Critical couplings of the finite-range well r⁶(1 − r³), from Birman–Schwinger traces

In the continuum in three dimensions, H = −∇² − g v(r) (ħ = 1, mass ½), with v(r) = r⁶(1 − r³) for r < 1 and v = 0 beyond. Bound states with ℓ = 0 appear at couplings g₁ < g₂ < …. Bound the first two from the sums Tₙ = Σⱼ gⱼ⁻ⁿ, then repeat for ℓ = 1 and for ℓ = 2.

Bounds are rounded outwards (lower ones down, upper ones up). Percentages come from the printed numbers.

At zero energy the radial function is f, with f″ + 2f′/r = −g v f and f(0) = 1. It joins 1/r at r = 1 when the Jost function D(g) = f(1) + f′(1) vanishes. In f = Σ(−g)ⁿfₙ, with f₀ = 1, the step from v fₙ to fₙ₊₁ turns r^p into r^(p+2)/((p + 2)(p + 3)). With D = Σ(−g)ⁿdₙ, so that dₙ₊₁ = ∫₀¹ r v fₙ dr:

v f₀ = r⁶ − r⁹
f₁ = r⁸/72 − r¹¹/132
d₁ = 1/8 − 1/11 = 3/88 ≈ 0.03409091
v f₁ = r¹⁴/72 − 17r¹⁷/792 + r²⁰/132
f₂ = r¹⁶/19584 − 17r¹⁹/300960 + r²²/66792
d₂ = 1/1152 − 17/15048 + 1/2904 = 73/882816 ≈ 0.00008268994
d₃ ≈ 7.256074×10⁻⁸, d₄ ≈ 3.283150×10⁻¹¹

Decimals are shown rounded, and later steps use unrounded values. D is the determinant Π(1 − g/gⱼ) of a positive kernel, so T₁ = d₁, T₂ = d₁T₁ − 2d₂, and so on by Newton's identities:

T₂ = 9/7744 − 73/441408 = 5/5016 ≈ 0.00099681021
T₃ = 5/147136 − 73/25895936 + 4463303/20503754726400 = 4373/139352400 ≈ 0.000031380873
T₄ ≈ 1.0698025×10⁻⁶ − 8.2426174×10⁻⁸ + 2.4736617×10⁻⁹ − 1.3132600×10⁻¹⁰ ≈ 9.8971866×10⁻⁷

Positivity means Tₙ^(−1/n) < g₁ < Tₙ₋₁/Tₙ. By Bonferroni's inequalities, the first zero of D cut off at order n is a lower bound for odd n and an upper one for even n. A validated node count gives 31.70460780 < g₁ < 31.70460781, and brackets give each printed bound's relative error, from the middle of that interval.

n | Tₙ^(−1/n) | Tₙ₋₁/Tₙ | zero at order n
1 | 29.3 (7.6%) | none | 29.3 (7.6%)
2 | 31.673 (0.10%) | 34.2 (7.9%) | 31.784 (0.25%)
3 | 31.70382 (0.0025%) | 31.765 (0.19%) | 31.7034 (0.0038%)
4 | 31.704584 (0.000075%) | 31.7069 (0.0072%) | 31.7046178 (0.000032%)

Four traces also define a 2×2 Ritz problem, (T₁ − gT₂)(T₃ − gT₄) = (T₂ − gT₃)², or g² − 1364.601g + 42260.07 = 0. Its roots G₁ ≈ 31.70545 and G₂ ≈ 1332.9 give g₁ ≤ 31.70545, 2.7 times closer than T₃/T₄, and g₂ ≤ 1333. Taking G₂⁻⁴ ≈ 3.17×10⁻¹³ out of T₄ gives g₁ ≥ 31.704586, barely above 31.704584. Taking G₁⁻² ≈ 0.00099479 out of T₂ gives g₂ ≥ 703, which is 8.1% below the node count's g₂ ≈ 764.68.

For ℓ = 1, the divisor is (p + 2)(p + 5) and D = f(1) + f′(1)/3:
v f₀ = r⁶ − r⁹
f₁ = r⁸/88 − r¹¹/154
d₁ = 1/24 − 1/33 = 1/88 ≈ 0.01136364
v f₁ = r¹⁴/88 − r¹⁷/56 + r²⁰/154
f₂ = r¹⁶/26752 − r¹⁹/23408 + r²²/84700
d₂ = 1/4224 − 1/3192 + 1/10164 = 45/2059904 ≈ 0.00002184568
d₃ ≈ 1.687013×10⁻⁸, d₄ ≈ 6.994433×10⁻¹²
T₂ = 1/7744 − 45/1029952 = 1/11704 ≈ 0.00008544087
T₃ = 1/1029952 − 45/181271552 + 10321/203930496000 = 2/2586375 ≈ 7.732831×10⁻⁷
T₄ ≈ 8.787308×10⁻⁹ − 1.866514×10⁻⁹ + 1.917060×10⁻¹⁰ − 2.797773×10⁻¹¹ ≈ 7.084522×10⁻⁹
Then g² − 1966.469g + 202581.9 = 0, so 108.9992 ≤ g₁ ≤ 109.068 and, from T₂, 852 ≤ g₂ ≤ 1858.

For ℓ = 2, the divisor is (p + 2)(p + 7) and D = f(1) + f′(1)/5:
v f₀ = r⁶ − r⁹
f₁ = r⁸/104 − r¹¹/176
d₁ = 1/40 − 1/55 = 3/440 ≈ 0.006818182
v f₁ = r¹⁴/104 − 35r¹⁷/2288 + r²⁰/176
f₂ = r¹⁶/34944 − 35r¹⁹/1043328 + r²²/104544
d₂ = 1/8320 − 7/43472 + 1/19360 = 207/19127680 ≈ 0.00001082201
d₃ = 911/122358297600, d₄ ≈ 2.843890×10⁻¹²
T₂ = 9/193600 − 207/9563840 = 27/1086800 ≈ 0.00002484358
T₃ = 81/478192000 − 621/8416179200 + 911/40786099200 = 17/144144000 ≈ 1.179376×10⁻⁷
T₄ ≈ 8.041201×10⁻¹⁰ − 2.688575×10⁻¹⁰ + 5.076373×10⁻¹¹ − 1.137556×10⁻¹¹ ≈ 5.746508×10⁻¹⁰
Then g² − 2691.591g + 509172.2 = 0, so 204.246 ≤ g₁ ≤ 204.75 and, from T₂, 1005 ≤ g₂ ≤ 2487.

In these two cases node counts give g₁ ≈ 109.0035 and 204.291, and g₂ ≈ 965.45 and 1182.6, so g₂/g₁ goes from 24.1 to 8.86 and 5.79. Bargmann's 1/T₁ now falls short of g₁ by 19% and 28%, and T₂^(−1/2) by 0.75% and 1.8%. Since 204.75 < 703, the first ℓ = 2 level binds before the second ℓ = 0 level.